28 bosons on Haldane's sphere at 2l = 11 with softened Coulomb repulsion

N = 28 bosons share the 12 orbitals of one Landau level on a sphere, a finite shell with l = 11/2. That is one flux quantum below the value 2l = (1/2) N − 2 of the Read–Rezayi ν = 2 state. With n_m the number of pairs of angular momentum 2l − m (m even), and Haldane's pseudopotentials V_m as coefficients,
H = 0.2921 n₀ + 0.2428 n₂ + 0.2157 n₄ + 0.1998 n₆ + 0.1905 n₈ + 0.1858 n₁₀.
These are the rounded values for 1/√(r² + 9) (in units of e²/εℓ) in the n = 0 Landau level, with r the chord in magnetic lengths ℓ and radius √(11/2). There is no neutralizing background. Bound the ground-state energy E.

Bounds are rounded outwards (lower ones down, upper ones up), and the certificate's constant down. Gaps come from the printed numbers, and the shares of the excess are rounded to sum to 100%.

The 6 numbers n_m ≥ 0 sum to 378. Spread evenly over the pair states they give 90.408, the mean energy of all 1.7×10⁹ states. The occupations 7 0 0 0 0 0 15 0 0 0 0 6 of the L_z orbitals give E ≤ 87.908. An unrestricted condensate (0.2 s) gives E ≤ 88.249. Gaps to the best upper bound are given as shares of the 2.500 gained below that mean.

Minimizing ⟨H⟩ over mean n_m, under conditions that every state obeys, bounds E from below. The rank-k density multipole has the square G_k = 28 + 2 Σ R_k(m) n_m ≥ 0, where the 6j symbol in R_k(m) = 12(−1)^m{11/2 11/2 11−m; 11/2 11/2 k} makes it a polynomial in x = (11 − m)(12 − m)/71.5 − 1: R₁ = x, R₂ = (429 x² + 6 x − 143)/280.
With G₁ alone, the minimum 85.406 has n₂ ≈ 142.88 and n₄ ≈ 235.12, where R₁ ≈ 0.259, −0.217 and G₁ = 0. Dually, with rounded multipliers, every V_m ≥ 0.2280 + 0.0570 R₁, and Σ R_k n_m ≥ −14, so E ≥ 378·0.2280 − 14·0.0570 ≥ 85.386.
With G₁ and G₂ alone, the minimum 86.848 has n₀ ≈ 11.24, n₂ = 2435/9 and n₁₀ ≈ 96.21, where R₂ ≈ 0.604, −0.403, 0.916 and G₁ = G₂ = 0. Dually, again with rounded multipliers, every V_m ≥ 0.2324 + 0.0608 R₁ + 0.0135 R₂, so E ≥ 378·0.2324 − 14·0.0743 ≥ 86.807.
With G₁, …, G₃ alone, the minimum 87.198 has n₀ ≈ 50.84, n₂ ≈ 172.73, n₆ ≈ 106.43 and n₈ ≈ 47.99, where R₃ ≈ 0.363, −0.393, 0.408, −0.167 and G₁ = G₂ = G₃ = 0.
With G₁, …, G₄ alone, the minimum 87.202 has n₀ ≈ 52.15, n₂ ≈ 167.50, n₄ ≈ 1.16, n₆ ≈ 131.70 and n₁₀ = 994/39, where R₄ ≈ 0.181, 0.055, 0.276, −0.390, 0.720 and G₁ = G₂ = G₃ = G₄ = 0.
Each row gives the bound, and the multipole that its minimum violates most, both from unrounded n_m.
conditions | E ≥ | gap | worst multipole | time
G_k, k ≤ 1 | 85.406 | 100% | G₂ = −296 | <1 ms
G_k, k ≤ 2 | 86.848 | 42% | G₃ = −336 | <1 ms
G_k, k ≤ 3 | 87.198 | 28% | G₄ = −34 | <1 ms
G_k, k ≤ 4 | 87.202 | 28% | all ≥ 0 | <1 ms
Onsager's choice, subtracting the potential's own multipole expansion, gives 87.183 (gap 29%).

A rounded certificate for the full linear program subtracts
0.0296 G₁ + 0.0063 G₂ + 0.0011 G₃ + 0.0001 G₄
from H, leaving the constant −1.038800 and pair energies ≥ 0.233407. So E ≥ 378·0.233407 − 1.038800 ≥ 87.189. The best trial state's excess of 0.719 over that sits, by unrounded values, in G₁ (70%), G₂ (21%) and G₃ (4%), with the other 5% in smaller terms. The unrounded certificate, which isn't printed, proves the stronger 87.202.

In all, 87.202 ≤ E ≤ 87.908, with the lower bound from the unrounded certificate.

The mean n_m at each optimum, and the structure factor from all the unrounded n_m (uncertified):
m | x | spread evenly | linear program | best trial
0 | 0.85 | 111.46 | 52.15 | 75.12
2 | 0.26 | 92.08 | 167.50 | 100.67
4 | −0.22 | 72.69 | 1.16 | 115.21
6 | −0.58 | 53.31 | 131.70 | 26.26
8 | −0.83 | 33.92 | 0 | 29.76
10 | −0.97 | 14.54 | 25.49 | 30.99
G_k/28 for k = 1, …, 11, linear program: 0, 0, 0, 0, 5.01, 9.66, 0.56, 0.44, 5.36, 3.19, 3.25.
Best trial: 0.61, 0.85, 1.05, 5.13, 1.39, 2.46, 4.13, 4.62, 3.44, 1.86, 3.84.

Adding ⟨H⟩ ≤ 87.908 and extremizing each quantity proves that every ground state has 52.15 ≤ ⟨n₀⟩ ≤ 111.22, 7.31 ≤ ⟨n₂⟩ ≤ 171.77, ⟨G₄⟩ ≤ 199.48 and G₁ ≤ 23.9. As L(L + 1) = 35.75 G₁, its angular momentum is L ≤ 28, out of a possible 154.